Rydberg blockade on a king's graph with vacancies (29 atoms), at detuning Δ = 2

29 atoms sit on a square grid of spacing 1 (dots are empty):
  .  1  2  3  4  .
  5  6  7  8  .  9
  . 10 11 12 13 14
 15 16 17 18 19 20
  . 21 22 23  . 24
 25  . 26 27 28 29
A radius of 1.6 blockades 75 pairs. No such pair may be doubly excited. In units of half the Rabi frequency, H = −Σ σˣᵢ − Δk on the allowed configurations, where k counts excited atoms and Δ = 2. Bound the lowest energy E₀.

Bounds, including those on Hψ/ψ, ⟨k⟩ and the cliques' levels, are rounded outwards (lower ones down, upper ones up). Widths come from the printed bounds.

Keeping the blockade only inside the cliques {1,5,6}, {2,3,7,8}, {4,9}, {10,15,16}, {11,12,17,18}, {13,14,19,20}, {21,25}, {22,23,26,27}, {24,28,29} enlarges the space, which can only lower the energy. Each clique is then a superatom whose drive grows as √size, with lowest level −(2 + √(4 + 4×4))/2 > −3.237, −(2 + √(4 + 4×3))/2 = −3 and −(2 + √(4 + 4×2))/2 > −2.733, so E₀ ≥ −4×3.237 − 3×3 − 2×2.733 = −27.414.

Off-diagonal elements are ≤ 0, so E₀ ≥ min Hψ/ψ for any ψ > 0 (Barta). The N(k) configurations with k excitations leave at most F(k) atoms free to be excited. Take ψ = 0.81ᵏ. Then Hψ/ψ (last column) is lowest for an excited set that leaves the most free:
k | N | such a set | its free atoms | F | −k/0.81 − 2k − 0.81F ≥
0 | 1 | {} | {1…29} | 29 | −23.49
1 | 29 | {25} | {1…20,22,23,24,26,27,28,29} | 27 | −25.11
2 | 331 | {15,25} | {1…9,11,12,13,14,17,18,19,20,22,23,24,26,27,28,29} | 24 | −25.91
3 | 1941 | {5,15,25} | {2,3,4,7,8,9,11,12,13,14,17,18,19,20,22,23,24,26,27,28,29} | 21 | −26.72
4 | 6406 | {5,15,25,29} | {2,3,4,7,8,9,11,12,13,14,17,18,19,20,22,23,26,27} | 18 | −27.52
5 | 12,280 | {2,4,5,15,25} | {11,12,13,14,17,18,19,20,22,23,24,26,27,28,29} | 15 | −28.33
6 | 13,634 | {2,4,5,15,25,29} | {11,12,13,14,17,18,19,20,22,23,26,27} | 12 | −29.13
7 | 8445 | {1,3,9,15,20,25,29} | {11,12,17,18,22,23,26,27} | 8 | −29.13
8 | 2635 | {1,3,9,10,12,20,25,29} | {22,23,26,27} | 4 | −29.12
9 | 307 | {1,3,9,10,12,20,21,23,29} | {} | 0 | −29.12
So this ψ gives E₀ ≥ −29.13. From above, ψ = 1.5ᵏ weights the rows by N×2.25ᵏ, mostly k = 4 (2.2%), k = 5 (9.7%), k = 6 (24.2%), k = 7 (33.7%), k = 8 (23.7%) and k = 9 (6.2%). The unrounded weights give ⟨k⟩ ≥ 6.844, so E₀ ≤ −(2 + 2/1.5)⟨k⟩ ≤ −22.81.

Now let ψ be any function of k. Barta gives E₀ ≥ −28.9 if every ratio r(k) = ψ(k+1)/ψ(k) has F(k)r(k) ≤ 28.9 − 2k − k/r(k−1). Rounding each down:
  r(0) = 28.9/29 → 0.996
  r(1) = (28.9 − 2 − 1/0.996)/27 → 0.959
  r(2) = (28.9 − 4 − 2/0.959)/24 → 0.95
  r(3) = (28.9 − 6 − 3/0.95)/21 → 0.94
  r(4) = (28.9 − 8 − 4/0.94)/18 → 0.924
  r(5) = (28.9 − 10 − 5/0.924)/15 → 0.899
  r(6) = (28.9 − 12 − 6/0.899)/12 → 0.852
  r(7) = (28.9 − 14 − 7/0.852)/8 → 0.835
  r(8) = (28.9 − 16 − 8/0.835)/4 → 0.829
and finally 28.9 − 18 − 9/0.829 ≈ 0.044 ≥ 0. This is a tridiagonal eigenproblem with squared off-diagonals (k+1)F(k) = 29, 54, 72, 84, 90, 90, 84, 64, 36. Rayleigh's upper bound replaces F(k) by its mean (k+1)N(k+1)/N(k), giving 29, 2²×331/29 ≈ 45.7, 3²×1941/331 ≈ 52.8, 4²×6406/1941 ≈ 52.8, 5²×12280/6406 ≈ 47.9, 6²×13634/12280 ≈ 40.0, 7²×8445/13634 ≈ 30.4, 8²×2635/8445 ≈ 20.0, 9²×307/2635 ≈ 9.44.

Barta's and Rayleigh's bounds, each optimized separately, with parameters counted after symmetry and widths relative to the 6.3751 that driving provably gains below −18:
  ψ(k), from the two tridiagonal eigenvalues (9 parameters): [−28.8939, −22.8956], 94%
  a factor per excited atom (29 parameters, 0.5 s): [−27.3286, −24.1580], 50%
  × a function of k (37 parameters, 0.8 s): [−26.8915, −24.1647], 43%
  × a factor per free atom (64 parameters, 7 s): [−25.2271, −24.3306], 14%
  eigenvector (all 46,009 configurations, 0.3 s): [−24.3752, −24.3751]

Elsewhere ψ(k) gives [−6.40, −5.64] at Δ = −4, [−17.22, −12.95] at Δ = 0 and [−181.79, −180.47] at Δ = 20. For large Δ the ends approach −9Δ − 36/Δ and −9Δ − 9.44/Δ.